Casimir bounds for Mn₁₃ as a sawtooth chain of 6 triangles

Sites 1, 2, 3, 4, 6, 7, 8, 10, 11, 12, 13 are Mn³⁺ (s = 2); sites 5, 9 are Mn⁴⁺ (s = 3/2). H = Σ J Sᵢ·Sⱼ over 18 bonds (model values, cm⁻¹):
J = 40 on 3–5, 4–5, 5–6, 5–7, 7–9, 8–9, 9–10, 9–11
J = 12 on 1–3, 11–13
J = −8 on 1–2, 2–3, 3–4, 6–7, 7–8, 10–11, 11–12, 12–13
Bound E₀, the lowest of its 7.8×10⁸ energies, by splitting H into solvable pieces.

Bounds are rounded outwards (lower ones down, upper ones up). Gaps, the slack and its shares come from the printed numbers.

If H is a sum of pieces, E₀ is at least the sum of their lowest eigenvalues. S(A) sums the spins on the sites A, so S(A)² = Σ s(s+1) + 2Σ Sᵢ·Sⱼ. Two such spins of sizes a and b, coupled to c (written a ⊗ b → c), have S(A)·S(B) = [c(c+1) − a(a+1) − b(b+1)]/2. Images are under (1 13)(2 12)(3 11)(4 10)(5 9)(6 8).

Minimizing each bond, E₀ ≥ −8×8×2×2 − 2×12×2×(2 + 1) − 8×40×(3/2)×(2 + 1) = −1840. That would need S₅·S(3,4,6,7) = −4×4.5 = −18, below its minimum −13.5.

A star is a site with some of its neighbours. A linear program shares the couplings among stars:
  40 S₅·S(3,4,6,7) ≥ −40×(3/2)×(8 + 1) = −540; likewise S₉·S(7,8,10,11)
  −8 S₁·S₂ ≥ −8×2×2 = −32; likewise S₁₂·S₁₃
  12 S₁·S₃ ≥ −12×2×(2 + 1) = −72; likewise S₁₁·S₁₃
  −8 S₂·S₃ ≥ −8×2×2 = −32; likewise S₁₁·S₁₂
  −8 S₃·S₄ ≥ −8×2×2 = −32; likewise S₁₀·S₁₁
  −8 S₆·S₇ ≥ −8×2×2 = −32; likewise S₇·S₈
So E₀ ≥ −2×540 − 2×32 − 2×72 − 2×32 − 2×32 − 2×32 = −1480. Triangles such as S(1,2,3)² gain nothing.

S(A)², S(B)² and S(A)·S(B) commute, so mixed pieces are solvable too, bonded or not:
  40 S₅·S(3,4,6,7) ≥ −40×(3/2)×(8 + 1) = −540; likewise S₉·S(7,8,10,11)
  −8 S₂·S(1,3) + 6 S(1,3)² is least at 2 ⊗ 1 → 3: −8×2 + 6×2 = −4 [2 images]
  −8 S₃·S₄ ≥ −8×2×2 = −32; likewise S₁₀·S₁₁
  −8 S₆·S₇ ≥ −8×2×2 = −32; likewise S₇·S₈
Subtract the squares' s(s+1) terms, 24×6 = 144. So E₀ ≥ −2×540 − 2×4 − 2×32 − 2×32 − 144 = −1360.

Any state's mean energy bounds E₀ from above. A collinear state with 3, 4, 6, 7, 8, 10, 11 down frustrates 2–3, 11–12 and gives −8×120 − 2×48 − 6×32 + 2×32 = −1184. In a coupled state Sᵢ acts as gᵢS(A) (projection theorem), with g = 1 at first. Joining A to B adds the energy K times the product S(A)·S(B), where K = Σ J gᵢgⱼ over the bonds between them:
  Align S(1,5) to 7/2: g = 3/7 for s = 3/2 and 4/7 for s = 2.
  Align S(2,12) to 4: g = 1/2.
  Align S(3,4,6,7) to 8: g = 1/4, inner bonds −2×8×4 = −64.
  Align S(8,10,11) to 6: g = 1/3, inner bonds −8×4 = −32.
  Align S(9,13) to 7/2: g = 3/7 for s = 3/2 and 4/7 for s = 2.
  S(1,5) with S(3,4,6,7), 7/2 ⊗ 8 → 9/2: product (24.75 − 15.75 − 72)/2 = −31.5, K = 12×(1/4)×(4/7) + 4×40×(1/4)×(3/7) = 132/7, energy −594; g scales by (15.75 − 31.5)/24.75 = −7/11 and 18/11.
  S(1,3…7) with S(8,10,11), 9/2 ⊗ 6 → 21/2: product (120.75 − 24.75 − 42)/2 = 27, K = −8×(1/3)×(9/22) = −12/11, energy −324/11; g scales by (24.75 + 27)/120.75 = 3/7 and 4/7.
  S(1,3…8,10,11) with S(9,13), 21/2 ⊗ 7/2 → 7: product (56 − 120.75 − 15.75)/2 = −40.25, K = 40×(27/154)×(3/7) + 3×40×(4/21)×(3/7) + 12×(4/21)×(4/7) = 7604/539, energy −43723/77; g scales by (120.75 − 40.25)/56 = 23/16 and −7/16.
  S(1,3…11,13) with S(2,12), 7 ⊗ 4 → 11: product (132 − 56 − 20)/2 = 28, K = −8×(−69/308)×(1/2) − 8×(621/2464)×(1/2) − 8×(23/84)×(1/2) − 8×(−1/4)×(1/2) = −383/1848, energy −383/66.
So E₀ ≤ −64 − 32 − 594 − 324/11 − 43723/77 − 383/66 < −1293.0, with S = 11.

method | certified E₀ | relative gap to −1336.6
18 bonds | ≥ −1840.0 | 38%
+ 63 stars | ≥ −1480.0 | 11%
+ 6 triangles | ≥ −1480.0 | 11%
8 pieces as above | ≥ −1360.0 | 1.8%
SDP, ⟨O†O⟩ ≥ 0 for O linear in the spins (42 moments, <0.1 s) | ≥ −1885.9 | 41%
SDP, O quadratic (1611 moments, 2 s) | ≥ −1340.6 | 0.30%
collinear | ≤ −1184.0 | 11%
coupled | ≤ −1293.0 | 3.3%
matrix-product state (80 multiplets kept, S = 11, 3 s) | ≤ −1336.6 | 0

Uncertified ⟨Sᵢ·Sⱼ⟩, averaged over images, in the matrix-product state (coupled state in brackets): 0.67 (−3.32) on 1–2, −4.12 (−4.44) on 1–3, 1.71 (3.68) on 2–3, 3.97 (4.00) on 3–4, −3.33 (−3.33) on 3–5, −3.41 (−3.33) on 4–5, −3.41 (−3.33) on 5–6, −3.26 (−3.20) on 5–7, 3.93 (3.84) on 6–7. The last split's slack, −1336.6 + 1360 = 23.4, divides among its pieces by how far their means in that state (from unrounded correlations) exceed their minima:
piece | mean | minimum | share with images
−8 S₂·S(1,3) + 6 S(1,3)² | 3.53 | −4 | 64%
40 S₅·S(3,4,6,7) | −536.62 | −540 | 29%
−8 S₆·S₇ | −31.46 | −32 | 5%
−8 S₃·S₄ | −31.75 | −32 | 2%